A ladder of bounds on the lowest ¹A₁g, ³T₁u and ¹T₁u levels of two electrons on six charges 5/4 (regular octahedron, R = 1.5 bohr)

Two electrons move in the continuum around fixed point charges: X(1) and X(2) are the poles of a regular octahedron with every edge R, and X(3), X(4), X(5) and X(6) go round its equator, where R = 1.5. In atomic units Ĥ = h₁ + h₂ + 1/r₁₂, with h = −∇²/2 − (5/4)/r_X(1) − (5/4)/r_X(2) − (5/4)/r_X(3) − (5/4)/r_X(4) − (5/4)/r_X(5) − (5/4)/r_X(6). Energies omit the Coulomb energy among the centres, 12·(25/16)/1.5 + 3·(25/16)/2.121 ≈ 14.710. The point group is Oh, with X(1) at (0, 1.06, 0) and the others placed by symmetry. In each of the sectors ¹A₁g (totally symmetric), ³T₁u (transforming like z) and ¹T₁u, the levels are E₀ ≤ E₁ ≤ …, with each multiplet counted once. Enclose E₀.

Bounds are rounded outwards (lower ones and ρ down, upper ones up). Percentage gaps come from the printed numbers.

The simplest bound unites the centres. With the hydrogen-like g_A = −∇²/2 − 7.5/r_A, h = (1/6)g_X(1) + (1/6)g_X(2) + (1/6)g_X(3) + (1/6)g_X(4) + (1/6)g_X(5) + (1/6)g_X(6), so dropping the repulsion and filling each g's shells gives at least −56.25 for singlets (1s²) and −35.15625 for triplets (1s 2s). The states of h below −1.26 are counted by the eigenvalues above 1 of its Birman–Schwinger kernel. Expanding that in 1710 Sturmians, with a bound on the rest, shows that eigenvalue number 30 is at most 0.957, so there are only 29: 3×a₁g + 4×t₁u + 2×eg + 2×t₂g + t₂u + a₂u. Gaussian orbitals |i⟩ approximate those, and a₁g + t₂g more allow for correlation. Bounds on their residuals prove h ≥ Σ eᵢ|i⟩⟨i| − 1.26(1 − P), where P projects on all 33. These are the main ones used below, with their radius about the centre of charge and their e:

orbital | √⟨r²⟩ | e
1a₁g | 1.04 | −5.573
1t₁u | 1.33 | −4.227
1eg | 1.59 | −3.162
2a₁g | 2.01 | −2.852
2t₁u | 2.6 | −2.171
3t₁u | 2.5 | −1.799
3a₁g | 3.5 | −1.691

¹A₁g has 4·5/2 (a₁g⊗a₁g) + 4·5/2 (t₁u⊗t₁u) + 2·3/2 (eg⊗eg) + 3·4/2 (t₂g⊗t₂g) + 1·2/2 (t₂u⊗t₂u) + 1·2/2 (a₂u⊗a₂u) = 31 configurations. ³T₁u has 4·4 (a₁g⊗t₁u) + 4·2 (t₁u⊗eg) + 4·3 (t₁u⊗t₂g) + 2·1 (eg⊗t₂u) + 3·1 (t₂g⊗t₂u) + 3·1 (t₂g⊗a₂u) = 44 configurations. ¹T₁u has 4·4 (a₁g⊗t₁u) + 4·2 (t₁u⊗eg) + 4·3 (t₁u⊗t₂g) + 2·1 (eg⊗t₂u) + 3·1 (t₂g⊗t₂u) + 3·1 (t₂g⊗a₂u) = 44 configurations. Without repulsion a configuration has its bare energy, the sum of its e. A state with an electron outside P is only known to lie above −5.573 − 1.26 = −6.833, a ceiling on every bound from these orbitals. Bazley's projection restores part of the repulsion: by Cauchy–Schwarz, 1/r₁₂ is at least the operator that is (Q r₁₂ Q)⁻¹ on a set Q of configurations and 0 elsewhere, so that replacement lowers every level.

Alone in Q, a configuration is lifted by 1/⟨r₁₂⟩, which is less than its true ⟨1/r₁₂⟩, while the others stay at their bare energies. The lowest few are:

sector | configuration | bare | ⟨r₁₂⟩ | bare + 1/⟨r₁₂⟩ | ⟨1/r₁₂⟩
¹A₁g | (1a₁g)² | −5.573 − 5.573 = −11.146 | 1.363 | −10.41 | 0.931
¹A₁g | (1t₁u)² | −4.227 − 4.227 = −8.454 | 1.675 | −7.86 | 0.887
¹A₁g | 1a₁g 2a₁g | −5.573 − 2.852 = −8.425 | 2.057 | −7.94 | 0.692
¹A₁g | 1a₁g 3a₁g | −5.573 − 1.691 = −7.264 | 3.355 | −6.97 | 0.424
³T₁u | 1a₁g 1t₁u | −5.573 − 4.227 = −9.800 | 1.802 | −9.25 | 0.628
³T₁u | 1a₁g 2t₁u | −5.573 − 2.171 = −7.744 | 2.664 | −7.37 | 0.443
³T₁u | 1t₁u 1eg | −4.227 − 3.162 = −7.389 | 2.226 | −6.94 | 0.518
³T₁u | 1a₁g 3t₁u | −5.573 − 1.799 = −7.372 | 2.511 | −6.97 | 0.467
¹T₁u | 1a₁g 1t₁u | −5.573 − 4.227 = −9.800 | 1.343 | −9.06 | 0.959
¹T₁u | 1a₁g 2t₁u | −5.573 − 2.171 = −7.744 | 2.648 | −7.37 | 0.491
¹T₁u | 1t₁u 1eg | −4.227 − 3.162 = −7.389 | 1.569 | −6.75 | 0.918
¹T₁u | 1a₁g 3t₁u | −5.573 − 1.799 = −7.372 | 2.503 | −6.97 | 0.487

With Q made of all configurations of the lowest orbitals (49 s in all), each sector's first two levels are bounded as follows:

orbitals | size of Q in ¹A₁g | E₀ ≥ | E₁ ≥ | size of Q in ³T₁u | E₀ ≥ | E₁ ≥ | size of Q in ¹T₁u | E₀ ≥ | E₁ ≥
1 | 1 | −10.413 | −8.454 | 0 | −9.800 | −7.744 | 0 | −9.800 | −7.744
4 | 2 | −10.372 | −8.425 | 1 | −9.246 | −7.744 | 1 | −9.056 | −7.744
6 | 3 | −10.369 | −8.425 | 2 | −9.240 | −7.744 | 2 | −9.032 | −7.744
7 | 5 | −10.345 | −7.918 | 3 | −9.227 | −7.744 | 3 | −9.031 | −7.744
13 | 8 | −10.338 | −7.897 | 8 | −9.214 | −7.372 | 8 | −8.999 | −7.372
21 | 14 | −10.336 | −7.896 | 18 | −9.213 | −7.357 | 18 | −8.994 | −7.343
29 | 24 | −10.328 | −7.871 | 34 | −9.208 | −7.344 | 34 | −8.985 | −7.328
30 | 28 | −10.319 | −7.851 | 38 | −9.205 | −7.342 | 38 | −8.985 | −7.328
33 | 31 | −10.317 | −7.849 | 44 | −9.203 | −7.340 | 44 | −8.978 | −7.324

For a normalized ψ of K symmetrized correlated Gaussians, λ = ⟨Ĥ⟩ is an upper bound and r = (Ĥ − λ)ψ is the residual. If λ < ρ ≤ E₁, then (Ĥ − E₀)(Ĥ − ρ) ≥ 0, which gives Temple's E₀ ≥ λ − ‖r‖²/(ρ − λ). Even with half its kinetic energy, h is certified to stay above −6.4. So with T the electrons' kinetic energy and any s > 0, Ĥ + c ≥ (T + s)/2 for c = 12.8 + s/2. Dividing the product by Ĥ + c discounts the residual's short wavelengths, and gives the weighted bound E₀ ≥ λ − μ(ρ + c)/(ρ − λ) for a certified μ ≥ 2⟨r|(T + s)⁻¹|r⟩. Both norms are rounded up far enough to cover the rounding of λ.

¹A₁g has ρ = −7.849, s = 2 and c = 13.8:

K | λ | ‖r‖² | μ | Temple's bound | weighted bound | seconds
1 | −10.209 | 2.66 | 0.165 | −11.34 | −10.626 | 0.5
2 | −10.259 | 1.78 | 0.0547 | −10.998 | −10.395 | 0.9
4 | −10.2747 | 1.25 | 0.0152 | −10.791 | −10.3120 | 2.3
8 | −10.27965 | 0.745 | 0.00340 | −10.587 | −10.28798 | 5.7
16 | −10.280792 | 0.176 | 0.000292 | −10.3532 | −10.281507 | 18
32 | −10.2808851 | 0.0775 | 3.67×10⁻⁵ | −10.3128 | −10.2809750 | 61

In the last row ρ − λ = 2.4318851, so the weighted bound subtracts 3.67×10⁻⁵·5.951/2.4318851 ≤ 0.0000899.

³T₁u has ρ = −7.34, s = 2 and c = 13.8:

K | λ | ‖r‖² | μ | Temple's bound | weighted bound | seconds
1 | −9.000 | 2.95 | 0.319 | −10.78 | −10.242 | 0.2
2 | −9.115 | 2.50 | 0.146 | −10.53 | −9.647 | 0.4
4 | −9.170 | 1.66 | 0.0385 | −10.078 | −9.306 | 0.9
8 | −9.1824 | 0.861 | 0.0106 | −9.650 | −9.2196 | 2.6
16 | −9.18636 | 0.566 | 0.00226 | −9.493 | −9.19427 | 7.2
32 | −9.18712 | 0.196 | 0.000299 | −9.294 | −9.18817 | 22
64 | −9.187226 | 0.0920 | 3.10×10⁻⁵ | −9.2371 | −9.187335 | 78

In the last row ρ − λ = 1.847226, so the weighted bound subtracts 3.10×10⁻⁵·6.46/1.847226 ≤ 0.000109.

¹T₁u has ρ = −7.324, s = 2 and c = 13.8:

K | λ | ‖r‖² | μ | Temple's bound | weighted bound | seconds
1 | −8.731 | 2.97 | 0.323 | −10.85 | −10.218 | 0.2
2 | −8.829 | 2.61 | 0.181 | −10.57 | −9.608 | 0.4
4 | −8.893 | 1.89 | 0.0565 | −10.10 | −9.127 | 1.1
8 | −8.9113 | 1.11 | 0.0160 | −9.611 | −8.9766 | 2.5
16 | −8.9170 | 0.585 | 0.00307 | −9.285 | −8.9295 | 7.2
32 | −8.91807 | 0.280 | 0.000488 | −9.094 | −8.92006 | 21
64 | −8.918237 | 0.0973 | 5.72×10⁻⁵ | −8.9793 | −8.918470 | 79

In the last row ρ − λ = 1.594237, so the weighted bound subtracts 5.72×10⁻⁵·6.476/1.594237 ≤ 0.000233.

Here are the lower bounds together. In brackets is each one's gap to the best upper bound, relative to the ionization energy (the ion's ground energy, from a separate trial function, less this level's upper bound: −5.572 + 10.280 = 4.708 for ¹A₁g, −5.572 + 9.187 = 3.615 for ³T₁u, −5.572 + 8.918 = 3.346 for ¹T₁u).

method | ¹A₁g | ³T₁u | ¹T₁u
united centres | −56.25 (976%) | −35.157 (718%) | −56.25 (1415%)
bare | −11.146 (18%) | −9.800 (17%) | −9.800 (26%)
Bazley, one configuration | −10.413 (2.8%) | −9.246 (1.6%) | −9.056 (4.1%)
Bazley, 33 orbitals | −10.317 (0.77%) | −9.203 (0.44%) | −8.978 (1.8%)
Temple | −10.3128 (0.68%) | −9.2371 (1.4%) | −8.9793 (1.8%)
weighted | −10.2809750 (0.0019%) | −9.187335 (0.0030%) | −8.918470 (0.0070%)
E₀ ∈ | [−10.2809750, −10.2808851] | [−9.187335, −9.187226] | [−8.918470, −8.918237]

³T₁u − ¹A₁g is in [1.0935501, 1.0937490], and the first row whose bound on ³T₁u proves that order is "bare". ¹T₁u − ¹A₁g is in [1.3624151, 1.3627380], and the first row whose bound on ¹T₁u proves that order is "bare". Adding at least 14.709 for the centres puts ¹A₁g above 4.428, at least 5.990 above separated centres with one 1s electron on a charge 5/4 and one 1s electron on another charge 5/4 (−25/32 − 25/32 = −1.5625). Adding at least 14.709 for the centres puts ³T₁u above 5.521, at least 7.083 above separated centres with one 1s electron on a charge 5/4 and one 1s electron on another charge 5/4. The lowest triplet is ³T₁u, as the same methods give ³Eg ≥ −8.155, ³A₁g ≥ −7.921, ³T₁g ≥ −7.856 and at least −7.661 in every other sector. The last trial functions have these means, which are not bounds (Σ runs over the electrons, and equivalent centres are averaged):

state | kinetic energy | r₁₂ | 1/r₁₂ | Σ1/r_X(1)
¹A₁g | 2.142 | 1.52 | 0.803 | 1.764
³T₁u | 2.909 | 1.89 | 0.594 | 1.692
¹T₁u | 2.823 | 1.53 | 0.809 | 1.673